Effective mass along ∇x from the ground state's density, in a body-centred cubic lattice with space group I4₁32

In the infinite continuum, H = −∇² + (∇²√ρ)/√ρ has ground state √ρ, where

ρ = 1 − 0.2 C₁
C₁ = sin 3x cos y − cos 3x sin z + cyclic

For small k along ∇x the lowest band is φ|k|². Bound φ = m/m*, which is also a mean-field condensate's superfluid fraction at this density. “+ cyclic” adds the two images, under x → y → z → x, of all the terms before it in its sum.

Bounds are rounded outwards (lower ones down, upper ones up). Percentages come from the printed numbers.

For periodic u, the state √ρ exp(iκ(x + u)) has energy κ²J, where J = ⟨ρ|∇(x + u)|²⟩ is a mean over the cell. The best u is exact to order κ², so φ = min J. Subdividing the cell proves 0.39 ≤ ρ ≤ 1.61, so φ ≥ 0.39. By Cauchy–Schwarz, any conserved current also gives a lower bound. A uniform one gives φ ≥ 1/⟨1/ρ⟩ ≥ 0.93, and straight streamlines (Leggett) the mean of each line's harmonic mean, φ ≥ 0.95. At fixed x, ρ averages to 1, so no u(x) improves on φ ≤ 1.

Any u has a residual r = ∇·ρ∇(x + u), and correcting it would lower J by exactly ⟨r (−∇·ρ∇)⁻¹ r⟩. Replacing ρ there by its extremes puts the minimum between J − R/0.39 and J − R/1.61, where R = ⟨r (−∇²)⁻¹ r⟩. These 18 waves are needed, with −∇²f = tf:

wave | t | mean square
f₁ = cos 3x cos y + sin 3x sin z | 10 | 1/2
f₂ = cos x cos 3y + sin x sin 3z | 10 | 1/2
f₃ = sin 2x cos 2y + sin 2x cos 2z | 8 | 1/2
f₄ = cos 3x sin 2y cos z + sin 3x sin y sin 2z | 14 | 1/4
f₅ = cos 2x cos 3y sin z − cos 2x cos y sin 3z | 14 | 1/4
f₆ = sin x sin 3y sin 2z + cos x sin 2y cos 3z | 14 | 1/4
f₇ = sin 4x cos 2y − sin 4x cos 2z | 20 | 1/2
f₈ = sin 2x cos 4y − sin 2x cos 4z | 20 | 1/2
f₉ = sin 3x sin 3y sin 2z − cos 3x sin 2y cos 3z | 22 | 1/4
f₁₀ = cos 2x cos 3y sin 3z | 22 | 1/8
f₁₁ = cos 4x cos 3y sin z + cos 4x cos y sin 3z | 26 | 1/4
f₁₂ = cos 3x sin 4y cos z − sin 3x sin y sin 4z | 26 | 1/4
f₁₃ = cos x sin 4y cos 3z − sin x sin 3y sin 4z | 26 | 1/4
f₁₄ = sin 4x cos 4y + sin 4x cos 4z | 32 | 1/2
f₁₅ = cos 6x cos y sin z | 38 | 1/8
f₁₆ = cos x sin 6y cos z − sin x sin y sin 6z | 38 | 1/4
f₁₇ = sin 6x cos 2y + sin 6x cos 2z | 40 | 1/2
f₁₈ = sin 2x cos 6y + sin 2x cos 6z | 40 | 1/2

∇x·∇C₁ = 3 f₁ − f₂. So u = 0 has r = −0.6 f₁ + 0.2 f₂ and R = 0.6²×(1/2)/10 + 0.2²×(1/2)/10 ≈ 0.02000, giving 0.948 ≤ φ ≤ 0.988, which gains nothing from below. Next vary u in f₁ and f₂.

−∇·(C₁∇f₁) = f₃ + (7/2) f₄ − (7/2) f₅ − (5/2) f₇ + (5/2) f₈ + (11/2) f₉ + (13/2) f₁₁ + (13/2) f₁₂ − 4 f₁₄ − 19 f₁₅ + 5 f₁₇
−∇·(C₁∇f₂) = f₃ − (7/2) f₅ + (7/2) f₆ + (5/2) f₇ + (5/2) f₈ + 11 f₁₀ − (13/2) f₁₁ − (13/2) f₁₃ + 4 f₁₄ + (19/2) f₁₆ − 5 f₁₈

With coefficients c₁ and c₂, J = 1 + 0.6 c₁ − 0.2 c₂ + 5 c₁² + 5 c₂². Near its minimum, u = −0.06 f₁ + 0.02 f₂ has J ≈ 0.98000 and
r = −0.008 f₃ − 0.042 f₄ + 0.028 f₅ + 0.014 f₆ + 0.04 f₇ − 0.02 f₈ − 0.066 f₉ + 0.044 f₁₀ − 0.104 f₁₁ − 0.078 f₁₂ − 0.026 f₁₃ + 0.064 f₁₄ + 0.228 f₁₅ + 0.038 f₁₆ − 0.06 f₁₇ − 0.02 f₁₈.
Then R ≈ 0.000627 (its largest parts being 27% from f₁₅, 17% from f₁₁ and 10% from f₁₄), so 0.9783 ≤ φ ≤ 0.9797. The best u has the symmetry of ∇x·∇ρ, and all such waves up to a cutoff give:

symmetrized waves in u | J ≤ | φ ≥ | φ ≤ | width/(1 − φ) | time
8 with t ≤ 10 | 0.9800 | 0.9783 | 0.9797 | 6.8% | 1 ms
20 with t ≤ 18 | 0.9800 | 0.9784 | 0.9796 | 5.8% | 1 ms
44 with t ≤ 30 | 0.97966 | 0.97885 | 0.97947 | 3.0% | 2 ms
107 with t ≤ 54 | 0.979330 | 0.979286 | 0.979320 | 0.16% | 3 ms
241 with t ≤ 94 | 0.9793111 | 0.9793087 | 0.9793106 | 0.0092% | 4 ms
439 with t ≤ 142 | 0.97931016 | 0.97930987 | 0.97931009 | 0.0011% | 10 ms

So 1.02112702 ≤ m*/m ≤ 1.02112726. Second order in ρ − 1 gives 1 − 0.02000, which is provably too high, by about 3.3% of 1 − φ.

Changing the modulation gives:

ρ | second order | certified φ
1 − 0.1 C₁ | 0.9950 | [0.9949, 0.9950]